Exactly solvable pieces for the spin-1/2 Heisenberg model on a six-coordinated trigonal net, J = (1, 1)

Spins 1/2 sit on an infinite six-coordinated trigonal net. Its 3D cell has three sites (A1 to A3), and A2(0,−1,1) is A2 shifted by (0,−1,1) cells. Each cell's nine bonds form two symmetry classes:
class 1, J₁ = 1: A1–A2(0,−1,1), A1–A3, A2–A3(0,1,1) (making chains)
class 2, J₂ = 1: A1–A2, A1–A2(−1,−1,0), A1–A3(−1,0,1), A1–A3(−1,−1,1), A2–A3, A2–A3(−1,0,0) (making a connected net)
H = Σ J Sᵢ·Sⱼ counts each bond once, with ħ = 1. Bound the ground-state energy per site, e.

Decimal bounds are rounded outwards (lower ones down, upper ones up). Gaps and percentages come from the printed numbers.

Let cₖ be the mean of ⟨S·S⟩ over class k. The classes have 1 and 2 bonds per site, so e = c₁ + 2c₂. An operator inequality on a small piece, averaged over its symmetry copies, constrains c₁ and c₂ in any state. Minimizing e under such constraints gives a lower bound. A piece's sites are numbered as listed, and a sum of spins shares its letter with its quantum number.

Single bonds allow −3/4 ≤ c₁, c₂ ≤ 1/4, so e ≥ −9/4, with the optimum c = (−3/4, −3/4).

Stars.
(a) On the six-arm star {A1, A2, A3, A2(−1,−1,0), A2(0,−1,1), A3(−1,0,1), A3(−1,−1,1)}, K = S₂+…+S₇ and T = S₁+K give S₁·K = (1/2)T(T+1) − (1/2)K(K+1) − 3/8, with minimum −2 at (K, T) = (3, 5/2) (next −3/2 at (2, 3/2), then −1 at (1, 1/2)). Its bonds 1–3, 1–5 (class 1) and 1–2, 1–4, 1–6, 1–7 (class 2) give 2c₁ + 4c₂ ≥ −2, which the last optimum's −9/2 violates.
By (a), e = (1/2)(2c₁ + 4c₂) ≥ −1, now at c = (−1/4, −3/8).

Simplices.
(b) On the triangle {A1, A2, A3}, T = S₁+S₂+S₃ gives S₁·S₂ + S₁·S₃ + S₂·S₃ = (1/2)T(T+1) − 9/8, with minimum −3/4 at T = 1/2 (next 3/4 at 3/2). Its bonds 1–3 (class 1) and 1–2, 2–3 (class 2) give c₁ + 2c₂ ≥ −3/4, which the last optimum's −1 violates.
By (b), e = (c₁ + 2c₂) ≥ −3/4, now at c = (0, −3/8).

Pieces with weighted inner bonds.
(c) On the three-triangle windmill {A1, A2, A3, A2(−1,−1,0), A3(−1,0,1), A2(0,−1,1), A3(−1,−1,1)}, K = S₂+S₃, L = S₄+S₅, M = S₆+S₇, N = K+L+M and T = S₁+N give 2S₁·N + S₆·S₇ + S₄·S₅ + S₂·S₃ = T(T+1) − N(N+1) + (1/2)M(M+1) + (1/2)L(L+1) + (1/2)K(K+1) − 3, with minimum −13/4 at (K, L, M, N, T) = (0, 0, 1, 1, 1/2), (0, 1, 1, 2, 3/2) and (1, 1, 1, 3, 5/2) (next −9/4), up to swapping like groups of sites. Its bonds 1–3, 1–6, 4–5 (class 1) and 1–2, 1–4, 1–5, 1–7, 2–3, 6–7 (class 2), counted with their weights, give 5c₁ + 10c₂ ≥ −13/4, which the last optimum's −15/4 violates.
By (c), e = (1/5)(5c₁ + 10c₂) ≥ −13/20, now at c = (1/20, −7/20).

Trial states give upper bounds.
Point the spins in a plane, with A1 at 0°, A2 at 120°, A3 at 240° in every cell. Then c₁ = (1/4)cos 120° and c₂ = (1/4)cos 120°, so e ≤ −3/8 = −0.375.
Put A3 down and A1 and A2 up in every cell. Then 2 of 3 and 4 of 6 bonds are antiparallel, so c = (−1/12, −1/12) and e ≤ −1/4 = −0.25.
On each antiparallel bond, with i up and j down, now apply exp(−2iθ SˣᵢSʸⱼ), and write s = sin θ, u = cos θ. These gates commute, and a partner of spin S shortens a site's mean spin by u^(2S). Summing 2S over a site's partners gives m = 3 (A1, A2) and 6 (A3). With g = uᵐ⁻¹, a gated bond's ⟨S·S⟩ is multiplied by gᵢgⱼ + s(gᵢ + gⱼ), and any other's by u^(2S) for each partner that its ends don't share:
  c₁ = (1/12)u⁴ − (1/6)u⁷ − (1/6)su² − (1/6)su⁵
  c₂ = (1/12)u⁴ − (1/6)u⁷ − (1/6)su² − (1/6)su⁵
At s = 0.3, c ≈ (−0.1357997, −0.1357997) and e ≤ −0.4073.
Or isolate the bonds {A1, A2(−1,−1,0)}, {A2, A3} and {A1(0,0,1), A3(0,0,1)}, repeated by (1,1,−1), (1,0,0) and (0,1,1). Rotation-averaged ground states make all other bonds vanish. So e ≤ (−3 × 3/4)/6 = −3/8 = −0.375.

Each row keeps the pieces above it, except in the last column. Gaps run from the exact fractions above to the −0.4073 of the gated state, relative to its magnitude.
pieces added | inequalities kept for these pieces (the strongest for each left side) | e ≥ | gap | e ≥ from these and single bonds
single bonds | 4 | −2.2500 | 452% | −2.2500
stars | 6 | −1.0000 | 146% | −1.0000
simplices | 1 | −0.7500 | 84% | −0.7500
pieces with weighted inner bonds | 26 | −0.6500 | 60% | −0.6500
Of the inequalities kept in all rows together, 30 aren't printed above, as no bound in the table needs them.

So −0.6500 ≤ e ≤ −0.4073. With e ≤ −0.4073, the inequalities above force −0.450 ≤ c₂ ≤ 0.172.

Varying J₂ alone also uses:
  2c₁ ≥ −1, from equal weights on the two-arm star {A1, A3, A2(0,−1,1)}
  c₁ + 8c₂ ≥ −11/4, from weights 2 (1–2, 1–3, 1–4, 1–5) and 1 (4–5) on the 5-site piece {A1, A2, A3(−1,−1,1), A2(−1,−1,0), A3(−1,0,1)}
  5c₁ + 4c₂ ≥ −11/4, from weights 2 (1–2, 1–3, 1–4, 1–5) and 1 (4–5) on the 5-site piece {A1, A3, A2(0,−1,1), A2(−1,−1,0), A3(−1,0,1)}
The bound is then a broken line:
J₂ | optimal c | e ≥
0 to 2/5 | (−1/2, −1/16) | −1/2 − (1/8)J₂
2/5 to 1 | (−29/60, −1/12) | −29/60 − (1/6)J₂
1 to 2 | (1/20, −7/20) | 1/20 − (7/10)J₂